Pairing of 32 active neutrons in the orbits above ²⁰⁸Pb: quasi-spin bounds

Above a frozen core, the model keeps five levels (g9/2, i11/2, j15/2, d5/2, s1/2) at ε = 0, 0.8, 1.4, 1.6, 2 MeV, with room for Ω = 5, 6, 8, 3, 1 time-reversed pairs. All 32 neutrons are paired (seniority 0). With p_j pairs in level j, and S₊ = Σ S_j₊ creating a pair in any state,
H = 1.6 p₂ + 2.8 p₃ + 3.2 p₄ + 4 p₅ − G S₊S₋, G = 0.04 MeV.
Bound the lowest energy E in this sector.

Bounds are rounded outwards (lower ones down, upper ones up), and the terms that go into them to the safe side. Gaps come from the printed numbers, unless stated otherwise.

The levels are quasi-spins 5/2, 3, 4, 3/2, 1/2, with S_j₊S_j₋ = p_j(Ω_j − p_j + 1). The Fermi sea p = (5, 6, 5, 0, 0) gives E ≤ 23.6 − 0.04·(5·1 + 6·1 + 5·4) = 22.36. The total quasi-spin is ≤ 23/2, so its Casimir gives S₊S₋ ≤ 16·8 = 128 and E ≥ 23.6 − 0.04·128 = 18.48. The state φ that attains 128 fills each level to 16/23, and has energy (16/23)·45.6 − 5.12 ≤ 26.602.

Schur complement. The state φ draws 16 of 23 places without replacement, so its energy variance is (16·7/22)·[124.8/23 − (45.6/23)²] ≤ 7.6127. Orthogonal to φ the quasi-spin is ≤ 21/2, so S₊S₋ ≤ 15·7 and H ≥ 23.6 − 0.04·105 = 19.4. With φ's energy rounded down, the lower root of (26.6017 − E)(19.4 − E) = 7.6127 gives E ≥ 18.464.

Pair vibrations (RPA). Close the lowest two levels, with eleven pairs and energy 9.6. Let b = S_j₋/√Ω_j above and S_j₊/√Ω_j below. Then b†b is at most the number of excitations and [b, b†] ≤ 1, so Bogoliubov's sum of squares for true bosons, if stable, still bounds H from below. Give the bosons the coupling 0.028, and bound the other 0.012 of G by the Casimir. The modes solve
5/z + 6/(z − 1.6) + 8/(2.8 − z) + 3/(3.2 − z) + 1/(4 − z) = 1/0.028.
At z = 2.4349 the left side is at most 2.054 + 7.187 + 21.912 + 3.922 + 0.639 < 1/0.028, so this chemical potential is stable, and the roots below that are ≤ 0.1406 and 1.8773. Their shifts from the closed levels give the zero-point energy, and the five extra pairs count at the chemical potential, so E ≥ 9.6 + 5·2.4349 − (0.1406 − 0) − (1.8773 − 1.6) − 0.012·128 ≥ 19.820.

Two-level pieces. Write H as a sum of four pieces, each with one step of the spectrum and a share of G, so that E is at least the sum of their minima. With q pairs above level k, a piece is tridiagonal in q, for two quasi-spins that Perron–Frobenius makes maximal.
k | piece | quasi-spins | q | lowest ≥
1 | 1.6 q − 0.0004 S₊S₋ | 5/2, 9 | 11 to 16 | 17.5627
2 | 1.2 q − 0.03 S₊S₋ | 11/2, 6 | 5 to 12 | 4.0257
3 | 0.4 q − 0.0092 S₊S₋ | 19/2, 2 | 0 to 4 | −0.6673
4 | 0.8 q − 0.0004 S₊S₋ | 11, 1/2 | 0 to 1 | −0.0449
Piece 1 has diagonal (17.5628, 19.1632, 20.7652, 22.3688, 23.974, 25.5808) and off-diagonal −0.0004·(√420, √624, √630, √480, √240). Shifted by −17.5627, its pivots are 0.000100, 0.929, 3.20, 4.81, 6.41, 8.0 > 0.
Piece 3 has diagonal (−0.5888, −0.3268, −0.028, 0.3076, 0.68) and off-diagonal −0.0092·(16, √450, √504, √364). Shifted by 0.6673, its pivots are 0.0785, 0.0645, 0.0486, 0.0967, 1.0 > 0.
Piece 4 has diagonal (−0.0448, 0.7516) and off-diagonal −0.0004·(√112). Shifted by 0.0449, its pivots are 0.000100, 0.62 > 0.
Summing all four, E ≥ 20.876.

Barta. No off-diagonal element of H is positive, so E is at least the least local energy Hψ/ψ of any ψ > 0. With the amplitude Π x_j^p_j on each placement of the 16 pairs, Hψ/ψ = Σ 2ε_j p_j − G[16 + (Σ p_j/x_j)(Σ (Ω_j − p_j) x_j)]. For x = 1, 0.562, 0.219, 0.113, 0.0753, the five lowest of the 168 fillings p and the highest are
(5, 6, 2, 3, 0): 24.8 − 0.04·(16 + 51.3573·1.3893) ≥ 21.305
(4, 0, 8, 3, 1): 36 − 0.04·(16 + 80.3586·4.372) ≥ 21.306
(5, 6, 5, 0, 0): 23.6 − 0.04·(16 + 38.5073·1.0713) ≥ 21.309
(0, 4, 8, 3, 1): 42.4 − 0.04·(16 + 83.4761·6.124) ≥ 21.311
(5, 6, 3, 2, 0): 24.4 − 0.04·(16 + 47.074·1.2833) ≥ 21.343
(1, 6, 8, 1, 0): 35.2 − 0.04·(16 + 57.0554·4.3013) ≥ 24.743
So E ≥ 21.305.

The projected BCS state (S₁₊ + 0.48 S₂₊ + 0.13 S₃₊ + 0.066 S₄₊ + 0.03 S₅₊)¹⁶|0⟩/16! has a squared norm of about 3.77×10⁻¹¹, the t¹⁶ coefficient of (1 + t)⁵ (1 + 0.2304 t)⁶ (1 + 0.0169 t)⁸ (1 + 0.004356 t)³ (1 + 0.0009 t). It has ⟨p⟩ ≈ 4.95, 5.72, 4.57, 0.703, 0.0566 and, from unrounded values, Σ 2ε_j⟨p_j⟩ ≤ 24.43539 and ⟨S₊S₋⟩ ≥ 69.95096, so E ≤ 24.43539 − 0.04·69.95096 ≤ 21.6374. Barta's least and greatest local energies Hψ/ψ for a converged ψ > 0 (168 components, 30 ms) give 21.6322 ≤ E ≤ 21.6323, with ⟨p⟩ ≈ 4.95, 5.73, 4.55, 0.719, 0.0567. That upper bound is a gain of 0.7277 MeV on the sea, of which this projected state misses 0.70%.

The column G = 0.04 gives the gap from each lower bound above to 21.6323, as a share of that gain. The other two use their own gains, and retuned, unrounded bounds.
method | G = 0.01 | G = 0.04 | G = 0.16 | time
Casimir | 2645% | 433% | 67% | <1 ms
Schur | 4453% | 435% | 42% | <1 ms
bosons | 417% | 249% | 53% | 70 ms
two-level pieces | 586% | 104% | 11% | 50 ms
Barta | 175% | 45% | 4.3% | 50 ms